Moment hierarchy for the mixed-spin (1/2, 3/2) Heisenberg model on the stacked martini lattice, J = (0.6, 0.8, 0.2, 1)

Spins 1/2 (A sites) and 3/2 (B sites) sit on the infinite stacked martini lattice (identical layers directly above each other). Its 3D cell has four sites (A1 to A3, B), and B(0,−1,0) is B shifted by (0,−1,0) cells. Each cell's ten bonds form four symmetry classes:
class 1, J₁ = 0.6: A1–A2, A1–A3, A2–A3 (in a layer, making triangles)
class 2, J₂ = 0.8: A1–B(0,−1,0), A2–B(−1,0,0), A3–B (in a layer, making three-arm stars)
class 3, J₃ = 0.2: A1–A1(0,0,1), A2–A2(0,0,1), A3–A3(0,0,1) (between layers, making chains)
class 4, J₄ = 1: B–B(0,0,1) (between layers, making chains)
H = Σ J Sᵢ·Sⱼ counts each bond once, with ħ = 1. Bound the ground-state energy per site, e.

Bounds and proved ranges are rounded outwards (lower ends down, upper ends up). Gaps and percentages come from the printed numbers.

Let c₁, c₂, c₃, c₄ be the means of ⟨S·S⟩ over each class. Then e = 0.45 c₁ + 0.6 c₂ + 0.15 c₃ + 0.25 c₄. Adding angular momenta shows 2c₁ + c₂ ≥ −7/4 on a three-arm star (A1, A2, A3, B(0,−1,0)), 2c₁ + c₂ + c₃ ≥ −2 on a four-arm star (A1, A2, A3, A1(0,0,1), B(0,−1,0)) and 3c₂ + 2c₄ ≥ −33/4 on a five-arm star (B, A3, A1(0,1,0), A2(1,0,0), B(0,0,1), B(0,0,−1)). Multiplying by 0.075, 0.15 and 0.125 and summing gives e ≥ −1.4625.

Any state bounds e from above. These repeat a unit along the given cell vectors, perhaps with commuting or disjoint gates on top, so that interval arithmetic can evaluate them on the infinite lattice.
optimized unit | repeated by | e ≤
16 unentangled spins | (1,0,1) (1,−2,1) (0,0,2) | −1.0937
eight spins with 20 commuting gates exp(−iθSᶻSᶻ), one a bond, in local axes | (1,0,0) (0,1,1) (0,0,2) | −1.2406
two 8-site clusters | (1,0,1) (1,−2,1) (0,0,2) | −1.2125
two 8-site clusters joined by four 3-site and two 2-site gates | (1,0,1) (1,−2,1) (0,0,2) | −1.2704

The matrix ⟨P†Q⟩ over any list of operators is positive semidefinite in every state. A ground state averaged over symmetries keeps its energy, so entries can be equated under translations and 12 point operations, and many vanish or coincide by spin symmetries and time reversal. Optimizing over the remaining entries, or moments, is a semidefinite program, whose dual certificate is verified in interval arithmetic. Lists are centred on A1 and B, with 1 included, and reach is the sum of an operator's sites' distances from the centre, in bonds. For example, with A1, A2, B(0,−1,0) as sites 0 to 2, the matrix's real part, summed over components, includes
P \ Q | S₀ | S₁ | S₂ | iS₀×S₁ | iS₀×S₂
S₀ | 3/4 | c₁ | c₂ | −c₁ | −c₂
S₁ | c₁ | 3/4 | ⟨S₁·S₂⟩ | c₁ | 0
S₂ | c₂ | ⟨S₁·S₂⟩ | 15/4 | 0 | c₂
iS₀×S₁ | −c₁ | c₁ | 0 | 3/8 − (1/2)c₁ | (1/2)⟨S₁·S₂⟩
iS₀×S₂ | −c₂ | 0 | c₂ | (1/2)⟨S₁·S₂⟩ | 15/8 − (1/2)c₂

rung | operators added (how many at each centre) | moments | e ≥ | relative gap to −1.2704 | uncertified c₁, c₂, c₃, c₄ | seconds
1 | Sᵢ to reach 1 (6+6) | 10 | −2.2250 | 75% | −0.38, −1.68, −0.75, −3.75 | <0.1
2 | Sᵢ to reach 3 (42+46) | 78 | −2.2250 | 75% | −0.38, −1.68, −0.75, −3.75 | <0.1
3 | Sᵢ·Sⱼ on bonds to reach 4 (26+28) | 148 | −1.8053 | 42% | −0.19, −1.23, −0.30, −3.75 | <0.1
4 | Sᵢ×Sⱼ on bonds to reach 5 (64+72) | 539 | −1.3494 | 6.2% | −0.19, −0.94, −0.27, −2.62 | 0.4
5 | rank-2 SᵢSⱼ on bonds to reach 4 (26+28) | 539 | −1.3494 | 6.2% | −0.19, −0.94, −0.27, −2.62 | 0.4
6 | products of spins two steps apart to reach 2 (63+72) | 1212 | −1.3294 | 4.6% | −0.19, −0.93, −0.27, −2.57 | 1
7 | three-spin products to reach 2 (40+40) | 1340 | −1.3244 | 4.3% | −0.18, −0.93, −0.28, −2.56 | 2
8 | Sᵢ to reach 5 (153+161); three-spin products to reach 4 (160+144) | 4442 | −1.3167 | 3.6% | −0.18, −0.93, −0.27, −2.56 | 42
Rank 2 is the symmetric traceless part of the tensor product, and pairs two steps apart get all three products. Three-spin products live on connected triples, as Sᵢ(Sⱼ·Sₖ) and Sᵢ·(Sⱼ×Sₖ). The levels of a two-arm star require c₂ + c₃ ≥ −1.5, but rungs 1, 2 and 3 have −2.43, −2.43 and −1.53. Rung 4 has −1.21.

Starting from rung 7's −1.3244, each group of operators is either dropped or extended by one shell, and the extensions' gains were used to choose rung 8:
operators | e ≥ if dropped | next reach (how many) | moments | e ≥ if extended
Sᵢ | −1.3520 | 4 (86+90) | 1891 | −1.3218
Sᵢ·Sⱼ on bonds | −1.3263 | 5 (64+72) | 1634 | −1.3242
Sᵢ×Sⱼ on bonds | −1.3533 | 6 (68+78) | 1400 | −1.3244
rank-2 SᵢSⱼ on bonds | −1.3244 | 5 (64+72) | 1634 | −1.3244
products of spins two steps apart | −1.3312 | 3 (81+72) | 1429 | −1.3244
three-spin products | −1.3294 | 3 (112+120) | 1804 | −1.3215
Dropping Sᵢ×Sⱼ on bonds costs most, 0.0289 or 54% of that rung's gap. Of the extensions that were run, that of three-spin products gains most, 0.0029 or 5.4% of that rung's gap. Adding Sᵢ·Sⱼ on bonds gained 0.4197 at first, but only 0.0019 of that is lost by dropping them now.

Rung 8 raises the −1.4625 worked out above to −1.3167, with a separate certificate that isn't printed. So −1.3167 ≤ e ≤ −1.2704, which is 0.1767 to 0.2230 below the unentangled state's −1.0937. Diagonalizing 16 sites with periods (1,0,1) (1,−1,−1) (0,1,−2) gives an uncertified −1.3264, which the lower bound rules out for the infinite lattice. Minimizing and maximizing a mean under rung 7 and e ≤ −1.2704 bounds it too.
symmetry-averaged mean | rung 8, uncertified | best trial state | proved range
c₁ | −0.176 | −0.141 | −0.244 to −0.028
c₂ | −0.929 | −0.905 | −1.086 to −0.710
c₃ | −0.273 | −0.241 | not run
c₄ | −2.556 | −2.512 | −2.805 to −2.081
S·S on A1–B(0,−1,1) (2 steps) | 0.688 | not run | 0.517 to 0.747
S·S on A1–A2(0,0,1) (2 steps) | 0.114 | not run | −0.022 to 0.154
S·S on A1–A3(0,−1,1) (3 steps) | −0.245 | not run | −0.337 to −0.062
S·S on A1–B(0,0,1) (3 steps) | −0.314 | not run | not run
S·S on A1–A2(1,0,1) (4 steps) | 0.112 | not run | not run

At other values of J₂, rung 7 and a state with commuting gates, its repeating unit and angles chosen afresh for each row, give these bounds, beside the rung's uncertified means:
J₂ | e ≥ | e ≤ | relative gap | c₁ | c₂ | c₃ | c₄ | S·S on A1–B(0,−1,1)
0.2 | −0.9520 | −0.8880 | 7.2% | −0.23 | −0.66 | −0.31 | −2.82 | 0.59
0.4 | −1.0622 | −0.9965 | 6.6% | −0.21 | −0.80 | −0.29 | −2.74 | 0.67
0.6 | −1.1883 | −1.1123 | 6.8% | −0.20 | −0.88 | −0.28 | −2.65 | 0.69
1 | −1.4677 | −1.3747 | 6.8% | −0.17 | −0.97 | −0.27 | −2.48 | 0.69
1.2 | −1.6165 | −1.5128 | 6.9% | −0.16 | −1.01 | −0.26 | −2.40 | 0.68
1.6 | −1.9261 | −1.7977 | 7.1% | −0.14 | −1.05 | −0.24 | −2.24 | 0.65